A one-dimensional mixture of one Bose gas and one Fermi gas with contact repulsion

Spinless particles fill an infinite line, with ħ = 1, total density 1 and pair potentials λc δ(x − x′). We bound the ground-state energy per particle, E, at λ = 0.02, 0.1, 0.5 and 2.

Species | Density | Mass | c with A | c with B
A (boson) | 0.1 | 1 | 8 | 4
B (fermion) | 0.9 | 1.25 | 4 | –

Bounds on E and e(γ) are rounded outwards (lower ones down, upper ones up). Gaps come from the printed numbers.

A Lieb–Liniger gas of density n, inverse mass μ and coupling g has the energy density μn³e(γ)/2, with γ = g/(μn). Here e rises from γ at weak coupling to π²/3, and is enclosed from its integral equation, at the unrounded γ. The lowest state of any symmetry is bosonic, so this is a lower bound for any set of species that share μ and g. Split H into such pieces, where the μ's of those that hold a species add to at most its 1/mass, and the g's of those that hold a pair to at most its λc. The pieces' energies add to a lower bound. Like fermions never meet, so their coupling counts as ∞.

λ | Piece | n | μ | g | γ | e(γ) ≥ | Energy
0.02 | AB | 1 | 0.0033 | 0.08 | 24.2 | 2.8107 | 0.00464
0.02 | A | 0.1 | 0.9967 | 0.08 | 0.803 | 0.53853 | 0.00027
0.02 | B | 0.9 | 0.7967 | ∞ | ∞ | 3.2898 | 0.95535
So E ≥ 0.9602.
0.1 | AB | 1 | 0.017 | 0.4 | 23.5 | 2.79805 | 0.023783
0.1 | A | 0.1 | 0.983 | 0.4 | 4.07 | 1.59853 | 0.000786
0.1 | B | 0.9 | 0.783 | ∞ | ∞ | 3.28986 | 0.938938
So E ≥ 0.9635.
0.5 | AB | 1 | 0.084 | 2 | 23.8 | 2.803 | 0.1177
0.5 | A | 0.1 | 0.916 | 2 | 21.8 | 2.765 | 0.0013
0.5 | B | 0.9 | 0.716 | ∞ | ∞ | 3.289 | 0.8584
So E ≥ 0.977.
2 | AB | 1 | 0.33 | 8 | 24.2 | 2.810 | 0.4637
2 | A | 0.1 | 0.67 | 8 | 119 | 3.182 | 0.0011
2 | B | 0.9 | 0.47 | ∞ | ∞ | 3.289 | 0.5635
So E ≥ 1.028.

From above, a group of species shares one Lieb–Liniger wavefunction, with μ averaged over its particles and g over its pairs. Groups that overlap are independent, and add the mean field λc n n′ for each two of their species. Separate domains divide the line; n is then the density inside one, and its energy is weighted by its share.

λ | Group | Domain (share) | n | μ | g | γ | e(γ) ≤ | Energy
0.02 | A | 1 (1) | 0.1 | 1 | 0.16 | 1.60 | 0.90239 | 0.00045
0.02 | B | 1 (1) | 0.9 | 0.8 | ∞ | ∞ | 3.2899 | 0.95933
Mean field adds 0.00720, so E ≤ 0.9670.
0.1 | A | 1 (1) | 0.1 | 1 | 0.8 | 8.00 | 2.1465 | 0.00107
0.1 | B | 1 (1) | 0.9 | 0.8 | ∞ | ∞ | 3.2899 | 0.95933
Mean field adds 0.03600, so E ≤ 0.9964.
0.5 | A | 1 (1) | 0.1 | 1 | 4 | 40.0 | 2.985 | 0.0015
0.5 | B | 1 (1) | 0.9 | 0.8 | ∞ | ∞ | 3.290 | 0.9594
Mean field adds 0.1800, so E ≤ 1.141.
2 | A | 1 (0.1) | 1 | 1 | 16 | 16.0 | 2.609 | 0.1305
2 | B | 2 (0.9) | 1 | 0.8 | ∞ | ∞ | 3.290 | 1.1844
So E ≤ 1.315.

Method | λ = 0.02 | λ = 0.1 | λ = 0.5 | λ = 2
E ≥, pieces of one species (0.02 s per λ) | 0.9597 | 0.9603 | 0.960 | 0.960
E ≥, pieces of up to two species (0.03 s) | 0.9602 | 0.9635 | 0.977 | 1.028
E ≤, all independent | 0.9670 | 0.9964 | 1.141 | 1.681
E ≤, one group | 1.3489 | 1.3489 | 1.349 | 1.349
E ≤, all apart | 1.0360 | 1.1190 | 1.242 | 1.315
E ≤, best grouping | 0.9670 | 0.9964 | 1.141 | 1.315
best gap/upper bound | 0.70% | 3.3% | 14% | 22%